3 fermions (2 up, 1 down) with Coulomb and linear forces in 2D

In the 2D continuum (ħ = 1), 3 fermions (2 up, 1 down) have H = Σ pᵢ²/2 + Σ (−1/rᵢⱼ + 5rᵢⱼ), with 3 pairs. Bound the lowest energy E at zero total momentum.

Final and intermediate bounds are rounded outwards (lower ones down, upper ones up), with their coefficients rounded in the safe direction. Gaps come from the printed numbers.

1. Hall and Post's identity. At zero total momentum Σ pᵢ² = Σ (pᵢ − pⱼ)²/3, so H is 2/3 of a sum over pairs of h = −∇² − 3/(2r) + 15r/2. Total spin at least 1/2 makes at least 3·3·1/8 + 3/8 = 3/2 of the 3 pairs triplets on average, and those are odd in r. Odd levels lie higher, so that least number is the worst case.

2. A Coulomb envelope. Positive powers of r are convex in 1/r, so they lie above their tangents, and −∇² − g/r ≥ −g²/(2ℓ + 1)² at angular momentum ℓ.
Touching at r = 0.25, h ≥ −∇² + 3.75 − 1.96875/r ≥ 3.75 − 1.96875²/1 ≥ −0.126 for even pairs.
Touching at r = 0.76, h ≥ −∇² + 11.4 − 5.832/r ≥ 11.4 − 5.832²/9 ≥ 7.620 for odd pairs.
So E ≥ (−0.126) + 7.620 ≥ 7.49.

3. Local energies. If φu > 0 and Q = r(h − ε)(φu)/φ ≥ 0, then h ≥ ε at that angular momentum, by Barta's inequality. The polynomial u is the series solution of Q = 0, cut off and rounded down.
Even pairs are lowest at ℓ = 0.
ε = 0.9, φ = exp(−3r): Q = −ru″ − (1 − 6r)u′ + (1.5 − 9.9r + 7.5r²)u.
Then u = 1 + 1.5r gives Q ≥ 1.35r − 7.35r² + 11.2r³ ≥ 0, as 7.35² ≤ 4·1.35·11.2.
ε = 1.30, φ = exp(−3.9r): Q = −ru″ − (1 − 7.8r)u′ + (2.4 − 16.51r + 7.5r²)u.
Then u = 1 + 2.4r + 1.992r² gives Q ≥ 0.002r + 3.732r² − 14.888r³ + 14.94r⁴ ≥ 0, as 14.888² ≤ 4·3.732·14.94.
ε = 1.39, φ = exp(−4.5r): Q = −ru″ − (1 − 9r)u′ + (3 − 21.64r + 7.5r²)u.
Then u = 1 + 3r + 3.59r² + 1.99r³ gives Q ≥ 0.06r² + 4.512r³ − 16.14r⁴ + 14.92r⁵ ≥ 0, as 16.14² ≤ 4·4.512·14.92.
Odd pairs are lowest at ℓ = 1.
ε = 8.2, φ = r·exp(−2.6r): Q = −ru″ − (3 − 5.2r)u′ + (6.3 − 14.96r + 7.5r²)u.
Then u = 1 + 2.1r gives Q ≥ 9.19r − 24.0r² + 15.7r³ ≥ 0, as 24.0² ≤ 4·9.19·15.7.
ε = 8.5, φ = r·exp(−3.3r): Q = −ru″ − (3 − 6.6r)u′ + (8.4 − 19.39r + 7.5r²)u.
Then u = 1 + 2.8r + 2.8r² gives Q ≥ 0.21r + 13.6r² − 33.3r³ + 21r⁴ ≥ 0, as 33.3² ≤ 4·13.6·21.
ε = 8.80, φ = r·exp(−4r): Q = −ru″ − (3 − 8r)u′ + (10.5 − 24.8r + 7.5r²)u.
Then u = 1 + 3.5r + 4.99r² + 3.52r³ gives Q ≥ 0.03r + 0.135r² + 23.93r³ − 49.88r⁴ + 26.4r⁵ ≥ 0, as 49.88² ≤ 4·23.93·26.4.
The first polynomials give E ≥ 0.9 + 8.2 = 9.1, and the last E ≥ 1.39 + 8.80 = 10.19.

4. A trial state. Fill the unit oscillator's orbitals, labelled by right and left circular quanta: (0,0) (1,0) for spin up; (0,0) for spin down. The pair distribution follows from the form factors ⟨a|e^(ik·r)|b⟩, quoted without e^(−x/2), where x = k²/2. Each mode contributes the Laguerre polynomial Lₙ(y) on the diagonal, and the squared modulus (m!/n!)y^(n−m)[Lₘ^(n−m)(y)]² between m < n quanta, with y = x/2. The squared form factors between different orbitals are x/2 for (0,0)(1,0).
The diagonal form factors sum to 3 − x/2, whose square is 9 − 3x + x²/4.
Exchange removes the sum of all squared moduli, 2 + x²/4 (spin up) and 1 (spin down).
Halving the rest, Σ⟨e^(ik·rᵢⱼ)⟩ = (3 − 3x/2)e^(−x). By Fourier transformation, xʲe^(−x) adds to ⟨rˢ⟩ the Gaussian's value times (−s/2)(1 − s/2)…(j − 1 − s/2).
In Σ⟨1/rᵢⱼ⟩ the powers of x count as 1, 1/2 times √(π/2), which gives (3 − 3/4)·√(π/2) ≥ 2.8199.
In Σ⟨rᵢⱼ⟩ the powers of x count as 1, −1/2 times √(π/2), which gives (3 + 3/4)·√(π/2) ≤ 4.7000.
No particle can lose a quantum, so the centre of mass is in its ground state, and the relative motion has the oscillator energy 1 + 2 = 3, half of it kinetic.

5. The upper bound. Stretching that state by t gives ⟨H⟩ ≤ 3/(2t²) − 2.8199/t + 23.5t. At t = 0.42, E ≤ 11.66.

Result: 10.19 ≤ E ≤ 11.66. Relative to the trial state's kinetic energy, (3/2)/0.42² ≈ 8.50, the gaps are 49.1% (Coulomb envelope), 30.1% (first polynomial) and 17.3% (last polynomial). The pair's numerical solution, which guided each ε, would give 10.53 (uncertified).

Second case. 3 fermions (2 up, 1 down) have H = Σ pᵢ²/2 + Σ (−1/rᵢⱼ + 12rᵢⱼ), with 3 pairs.

1. Hall and Post's identity. At zero total momentum Σ pᵢ² = Σ (pᵢ − pⱼ)²/3, so H is 2/3 of a sum over pairs of h = −∇² − 3/(2r) + 18r. Total spin at least 1/2 makes at least 3·3·1/8 + 3/8 = 3/2 of the 3 pairs triplets on average, and those are odd in r.

2. A Coulomb envelope.
Touching at r = 0.2, h ≥ −∇² + 7.2 − 2.22/r ≥ 7.2 − 2.22²/1 ≥ 2.271 for even pairs.
Touching at r = 0.6, h ≥ −∇² + 21.6 − 7.98/r ≥ 21.6 − 7.98²/9 ≥ 14.524 for odd pairs.
So E ≥ 2.271 + 14.524 ≥ 16.79.

3. Local energies.
Even pairs are lowest at ℓ = 0.
ε = 4.4, φ = exp(−3.7r): Q = −ru″ − (1 − 7.4r)u′ + (2.2 − 18.09r + 18r²)u.
Then u = 1 + 2.2r gives Q ≥ 3.03r − 21.8r² + 39.6r³ ≥ 0, as 21.8² ≤ 4·3.03·39.6.
ε = 5.0, φ = exp(−5r): Q = −ru″ − (1 − 10r)u′ + (3.5 − 30r + 18r²)u.
Then u = 1 + 3.5r + 4.31r² gives Q ≥ 0.01r + 14.28r² − 66.3r³ + 77.58r⁴ ≥ 0, as 66.3² ≤ 4·14.28·77.58.
ε = 5.22, φ = exp(−5.7r): Q = −ru″ − (1 − 11.4r)u′ + (4.2 − 37.71r + 18r²)u.
Then u = 1 + 4.2r + 6.95r² + 5.25r³ gives Q ≥ 0.01r + 0.018r² + 15.11r³ − 72.88r⁴ + 94.5r⁵ ≥ 0, as 72.88² ≤ 4·15.11·94.5.
Odd pairs are lowest at ℓ = 1.
ε = 15.4, φ = r·exp(−3.3r): Q = −ru″ − (3 − 6.6r)u′ + (8.4 − 26.29r + 18r²)u.
Then u = 1 + 2.8r gives Q ≥ 15.7r − 55.7r² + 50.4r³ ≥ 0, as 55.7² ≤ 4·15.7·50.4.
ε = 16.1, φ = r·exp(−4.2r): Q = −ru″ − (3 − 8.4r)u′ + (11.1 − 33.74r + 18r²)u.
Then u = 1 + 3.7r + 4.8r² gives Q ≥ 0.01r + 27.0r² − 95.4r³ + 86.4r⁴ ≥ 0, as 95.4² ≤ 4·27.0·86.4.
ε = 16.7, φ = r·exp(−5.2r): Q = −ru″ − (3 − 10.4r)u′ + (14.1 − 43.74r + 18r²)u.
Then u = 1 + 4.7r + 8.92r² + 8.24r³ gives Q ≥ 0.05r + 0.13r² + 67.71r³ − 199.9r⁴ + 148.3r⁵ ≥ 0, as 199.9² ≤ 4·67.71·148.3.
The first polynomials give E ≥ 4.4 + 15.4 = 19.8, and the last E ≥ 5.22 + 16.7 = 21.92.

4. A trial state. As in the last case.

5. The upper bound. Stretching that state by t gives ⟨H⟩ ≤ 3/(2t²) − 2.8199/t + 56.4t. At t = 0.33, E ≤ 23.85.

Result: 21.92 ≤ E ≤ 23.85. Relative to the trial state's kinetic energy, (3/2)/0.33² ≈ 13.8, the gaps are 51.2% (Coulomb envelope), 29.3% (first polynomial) and 14.0% (last polynomial). The pair's numerical solution would give 22.57 (uncertified).